Casimir bounds for Fe₁₀ as a polyhedron of 7 triangles and 3 pentagons

All 10 sites are Fe³⁺ (s = 5/2). H = Σ J Sᵢ·Sⱼ over 18 bonds (model values, cm⁻¹):
J = 60 on 2–10, 3–4, 3–5, 4–5, 6–10, 8–10
J = 30 on 1–2, 1–6, 1–10, 2–3, 2–9, 4–8, 5–6, 6–7, 7–8, 7–10, 8–9, 9–10
Bound E₀, the lowest of its 6.0×10⁷ energies, by splitting H into solvable pieces.

Bounds, including those in the coupled state's steps, are rounded outwards (lower ones down, upper ones up). Gaps, the slack and its shares come from the printed numbers.

If H is a sum of pieces, E₀ is at least the sum of their lowest eigenvalues. S(A) sums the spins on the sites A, so S(A)² = Σ s(s+1) + 2Σ Sᵢ·Sⱼ. Two such spins of sizes a and b, coupled to c (written a ⊗ b → c), have S(A)·S(B) = [c(c+1) − a(a+1) − b(b+1)]/2. Images are under the 6 symmetries generated by (2 6)(3 5)(7 9) and (1 9)(4 5)(6 8).

Minimizing each bond, E₀ ≥ −12×30×(5/2)×(5/2 + 1) − 6×60×(5/2)×(5/2 + 1) = −6300. That would need S₁₀·S(1,2,6,7,8,9) = −6×8.75 = −52.5, below its minimum −40.

A star is a site with some of its neighbours. A linear program shares the couplings among stars:
  30 S₁₀·S(1,2,6,7,8,9) ≥ −30×(5/2)×(15 + 1) = −1200
  30 S₂·S(1,9,10) ≥ −30×(5/2)×(15/2 + 1) = −637.5; likewise S₆·S(1,7,10) and S₈·S(7,9,10)
  30 S₃·S(2,4,5) ≥ −30×(5/2)×(15/2 + 1) = −637.5; likewise S₄·S(3,5,8) and S₅·S(3,4,6)
Pairs in several pieces get their full J: 2×30 = 60 on 2–10, 3–4 (and pairs equivalent by symmetry). So E₀ ≥ −1200 − 3×637.5 − 3×637.5 = −5025. No weights do better: ⟨Sᵢ·Sⱼ⟩ = −85/12 on 1–2, 1–6, 2–9, 2–10, 6–7, 6–10, 7–8, 8–9, 8–10; −6.25 on 1–10, 2–3, 4–8, 5–6, 7–10, 9–10; −7.5 on 3–4, 3–5, 4–5 obeys all such inequalities at this energy. But it makes S(3,4,5)² = 26.25 + 2×(−3×7.5) = −18.75, below its minimum 0.75.

Adding triangles:
  15 S₂·S(1,3,10) ≥ −15×(5/2)×(15/2 + 1) = −318.75 [6 images]
  7.5 S(1,2,10)² ≥ 7.5×(1/2)×(3/2) = 5.625; likewise S(1,6,10)², S(2,9,10)², S(6,7,10)², S(7,8,10)² and S(8,9,10)²
  30 S(3,4,5)² ≥ 30×(1/2)×(3/2) = 22.5
Pairs in several pieces get their full J: 2×15 = 30 on 1–2, 1–10, 2–3; 4×15 = 60 on 2–10 (and pairs equivalent by symmetry). Subtract the squares' s(s+1) terms, 225×8.75 = 1968.75. So E₀ ≥ −6×318.75 + 6×5.625 + 22.5 − 1968.75 = −3825. Bicliques such as S(1,7)·S(6,10) gain nothing.

S(A)², S(B)² and S(A)·S(B) commute, so mixed pieces are solvable too, bonded or not:
  −1.2 S(1,7,10)·S(3,4,5) + 3 S(3,4,5)² is least at 15/2 ⊗ 3/2 → 9: −1.2×11.25 + 3×3.75 = −2.25 [3 images]
  6 S(2,6,8)·S(3,4,5) + 0.2 S(2,6,8)² + 17 S(3,4,5)² is least at 15/2 ⊗ 3/2 → 6: 6×(−12.75) + 0.2×63.75 + 17×3.75 = 0
  −2.4 S₁·S(3,5,7,9) + 0.6 S(3,5,7,9)² is least at 5/2 ⊗ 5 → 15/2: −2.4×12.5 + 0.6×30 = −12 [3 images]
  12.8 S₂·S(1,3,9,10) + 1.8 S(1,3,9,10)² is least at 5/2 ⊗ 8 → 11/2: 12.8×(−22.5) + 1.8×72 = −158.4 [3 images]
  −11.6 S₂·S(4,5,6,8) + 2.8 S(4,5,6,8)² is least at 5/2 ⊗ 5 → 15/2: −11.6×12.5 + 2.8×30 = −61 [3 images]
  23.6 S₁₀·S(1,2,6) + 8.6 S(1,2,6)² is least at 5/2 ⊗ 5/2 → 0: 23.6×(−8.75) + 8.6×8.75 = −131.25 [3 images]
  0.6 S(3,4,5)² ≥ 0.6×(1/2)×(3/2) = 0.45
  −0.8 S₁·S₁₀ ≥ −0.8×(5/2)×(5/2) = −5; likewise S₇·S₁₀ and S₉·S₁₀
Pairs in several pieces get their full J: 17.2 + 12.8 = 30 on 1–2; 3.6 + 1.2 − 2×1.2 − 2.4 = 0 on 1–3; 2×1.2 − 2×1.2 = 0 on 1–4; 3.6 + 1.2 − 2×2.4 = 0 on 1–7; 23.6 + 2×3.6 − 0.8 = 30 on 1–10; 12.8 + 6 + 2×5.6 = 30 on 2–3; 6 + 5.6 − 11.6 = 0 on 2–4; 17.2 + 5.6 + 0.4 − 2×11.6 = 0 on 2–6; 2×23.6 + 12.8 = 60 on 2–10; 34 + 3×6 + 5.6 + 2×1.2 = 60 on 3–4; 3.6 − 3×1.2 = 0 on 3–10 (and pairs equivalent by symmetry). Subtract the squares' s(s+1) terms, 220.2×8.75 = 1926.75. So E₀ ≥ −3×2.25 − 3×12 − 3×158.4 − 3×61 − 3×131.25 + 0.45 − 3×5 − 1926.75 = −3036.

Any state's mean energy bounds E₀ from above. A collinear state with 2, 3, 6, 8 down frustrates 1–10, 2–3, 4–5, 7–10, 9–10 and gives −5×375 − 8×187.5 + 4×187.5 + 375 = −2250. In a coupled state Sᵢ acts as gᵢS(A) (projection theorem), with g = 1 at first. Joining A to B adds the energy K times the product S(A)·S(B), where K = Σ J gᵢgⱼ over the bonds between them:
  Align S(1,7,9) to 15/2: g = 1/3.
  Align S(2,8) to 5: g = 1/2.
  S₃ with S₄, 5/2 ⊗ 5/2 → 3: product (12 − 8.75 − 8.75)/2 = −2.75, K = 60, energy −165; g scales by 1/2 and 1/2.
  S(3,4) with S₅, 3 ⊗ 5/2 → 1/2: product (0.75 − 12 − 8.75)/2 = −10, K = 2×60×(1/2) = 60, energy −600; g scales by (12 − 10)/0.75 = 8/3 and −5/3.
  S(2,8) with S(3,4,5), 5 ⊗ 1/2 → 9/2: product (24.75 − 30 − 0.75)/2 = −3, K = 2×30×(1/2)×(4/3) = 40, energy −120; g scales by (30 − 3)/24.75 = 12/11 and −1/11.
  S(2,3,4,5,8) with S₆, 9/2 ⊗ 5/2 → 7: product (56 − 24.75 − 8.75)/2 = 11.25, K = 30×(5/33) = 50/11, energy 1125/22; g scales by (24.75 + 11.25)/56 = 9/14 and 5/14.
  S(2…6,8) with S₁₀, 7 ⊗ 5/2 → 9/2: product (24.75 − 56 − 8.75)/2 = −20, K = 2×60×(27/77) + 60×(5/14) = 4890/77, energy −97800/77; g scales by (56 − 20)/24.75 = 16/11 and −5/11.
  S(1,7,9) with S(2…6,8,10), 15/2 ⊗ 9/2 → 3: product (12 − 63.75 − 24.75)/2 = −38.25, K = 4×30×(1/3)×(432/847) + 2×30×(1/3)×(40/77) + 3×30×(−5/11)×(1/3) = 14530/847, energy < −656.16.
So E₀ ≤ −165 − 600 − 120 + 1125/22 − 97800/77 − 656.16 < −2760.1, with S = 3.

method | certified E₀ | relative gap to −2851.3
18 bonds | ≥ −6300.0 | 121%
+ 114 stars | ≥ −5025.0 | 76%
+ 7 triangles | ≥ −3825.0 | 34%
+ 6 bicliques | ≥ −3825.0 | 34%
20 pieces as above | ≥ −3036.0 | 6.5%
best mixed pieces found (0.2 s) | ≥ −3001.3 | 5.3%
SDP, ⟨O†O⟩ ≥ 0 for O linear in the spins (12 moments, <0.1 s) | ≥ −3337.1 | 17%
SDP, O quadratic (216 moments, 0.1 s) | ≥ −2905.5 | 1.9%
collinear | ≤ −2250.0 | 21%
coupled | ≤ −2760.1 | 3.2%
matrix-product state (80 multiplets kept, S = 3, 4 s) | ≤ −2851.3 | 0

Uncertified ⟨Sᵢ·Sⱼ⟩, averaged over images, in the matrix-product state (coupled state in brackets): −6.42 (−6.54) on 1–2, 4.94 (5.80) on 1–10, −2.02 (−0.77) on 2–3, −6.72 (−7.06) on 2–10, −4.16 (−4.25) on 3–4. The last split's slack, −2851.3 + 3036 = 184.7, divides among its pieces by how far their means in that state (from unrounded correlations) exceed their minima:
piece | mean | minimum | share with images
23.6 S₁₀·S(1,2,6) + 8.6 S(1,2,6)² | −102.1 | −131.25 | 47%
−11.6 S₂·S(4,5,6,8) + 2.8 S(4,5,6,8)² | −47.6 | −61 | 22%
12.8 S₂·S(1,3,9,10) + 1.8 S(1,3,9,10)² | −148.9 | −158.4 | 15%
−2.4 S₁·S(3,5,7,9) + 0.6 S(3,5,7,9)² | −8.8 | −12 | 5%
6 S(2,6,8)·S(3,4,5) + 0.2 S(2,6,8)² + 17 S(3,4,5)² | 9.0 | 0 | 5%
−1.2 S(1,7,10)·S(3,4,5) + 3 S(3,4,5)² | −0.1 | −2.25 | 3%
−0.8 S₁·S₁₀ | −4.0 | −5 | 2%
0.6 S(3,4,5)² | 0.77 | 0.45 | <0.5%
Rounding makes the shares total 99%.